Quantum energy of a crystal with the L1₀ structure at T = 1/2

An infinite crystal has lattice vectors (1, 1, 0), (1, −1, 0) and (0, 0, 2), with A of mass 3 at (0, 0, 0) and B of mass 1 at (1, 0, 1). Each pair along a unit vector n has energy ½κ(n·(u − u′))² in its displacements, with κ = 3 at distance √2 and κ = 2 at distance 2. With ħ and Boltzmann's constant 1, bound W, the excess of the quantum over the classical mean energy per mode.

Bounds are rounded outwards (lower ones down, upper ones up), and the gaps between them come from the printed numbers.

W is the mean of g = T(y coth y − 1), y = √x, over the eigenvalues x = ω² of D, the matrix of force constants with each row divided by the mass of its site. As a sum of 2Tx/(x + ν²) over Matsubara frequencies ν, g(x) has derivatives of alternating sign. Since (a − b)² ≤ 2a² + 2b² for each spring, x is at most twice the highest ω² of one atom with the rest clamped, so x ≤ 32.

Site A has four springs of 3 to mass 3, eight springs of 3 to mass 1 and six springs of 2 to mass 3, so its own block of D has eigenvalues 16/3, 16/3, 16/3 and it adds to tr D² 3×(16/3)² + 4×1 + 8×3 + 6×4/9 = 116.
Site B has eight springs of 3 to mass 3, four springs of 3 to mass 1 and six springs of 2 to mass 1, so its own block of D has eigenvalues 16, 16, 16 and it adds to tr D² 3×16² + 8×3 + 4×9 + 6×4 = 852.

For k = 0, 1, …, the moments mₖ = ⟨xᵏ⟩ begin 1, 32/3, 484/3, 78020/27, 4554119/81, 92996434/81, 5892346078/243. The means of (32 − x)xᵏ begin 64/3, 180, 61372/27, 2935801/81, 651054, 3035311586/243.

A Gauss, Radau or Lobatto rule replaces the spectrum by a few weighted nodes with the same moments up to order K, fixing none, one or both ends of x's range as nodes. The others are the roots of a polynomial that is orthogonal under the weight which vanishes at those ends. The rule integrates a Hermite interpolant of g, whose remainder has one sign, so rules with a node at 0 give lower bounds and the others upper bounds.
K = 1: Lobatto gives (2/3) g(0) + (1/3) g(32), so W ≥ 0.776.
   Gauss gives g(32/3), so W ≤ 1.138.
K = 2: Radau gives (107/363) g(0) + (256/363) g(121/8), so W ≥ 1.019.
   Radau gives 0.9054 g(135/16) + (107/1131) g(32) ≈ 0.8702 + 0.2203, so W ≤ 1.091.
K = 3: Lobatto gives 0.2212 g(0) + 0.73581 g(12.628) + 0.042966 g(32) ≈ 0 + 0.9416 + 0.1000, so W ≥ 1.041.
   Gauss, from the roots of 963x² − 23667x + 97084, gives 0.6144 g(5.204) + 0.3856 g(19.37) ≈ 0.4084 + 0.6560, so W ≤ 1.065.
K = 4: Radau, from the roots of 873756x² − 24335076x + 131365097, gives 0.09711 g(0) + 0.595856 g(7.32436) + 0.307034 g(20.5268) ≈ 0 + 0.51559 + 0.54218, so W ≥ 1.0577.
   Radau, from the roots of x² − 22.625x + 84.349, gives 0.56096 g(4.7077) + 0.427727 g(17.917) + 0.0113176 g(32) ≈ 0.34417 + 0.69177 + 0.02635, so W ≤ 1.0623.

Gaps are relative to the last row's midpoint, W ≈ 1.06, and some odd K are skipped.
K | W ≥ | W ≤ | gap/W
5 | 1.0594 | 1.0610 | 0.15%
6 | 1.06037 | 1.06077 | 0.038%
7 | 1.06047 | 1.06061 | 0.013%
8 | 1.060541 | 1.060582 | 0.0039%
10 | 1.0605597 | 1.0605634 | 0.00035%
12 | 1.06056132 | 1.06056170 | 3.6×10⁻⁵%
These rules and 12 exact moments took 0.5 s. The Wigner–Kirkwood series begins 16/9 − 242/135 + 15604/5103 − 4554119/765450 ≈ −2.907, with growing terms. Over a range of T, K = 8 gives:
T | W ≥ | W ≤
2 | 0.419099 | 0.419100
1 | 0.729563 | 0.729564
1/2 | 1.060541 | 1.060582
1/4 | 1.2901 | 1.2913
1/8 | 1.4124 | 1.4158

The derivatives of √x alternate too, so the K = 12 rules put the zero-point energy per mode at 1.5386 ≤ ⟨ω⟩/2 ≤ 1.5401.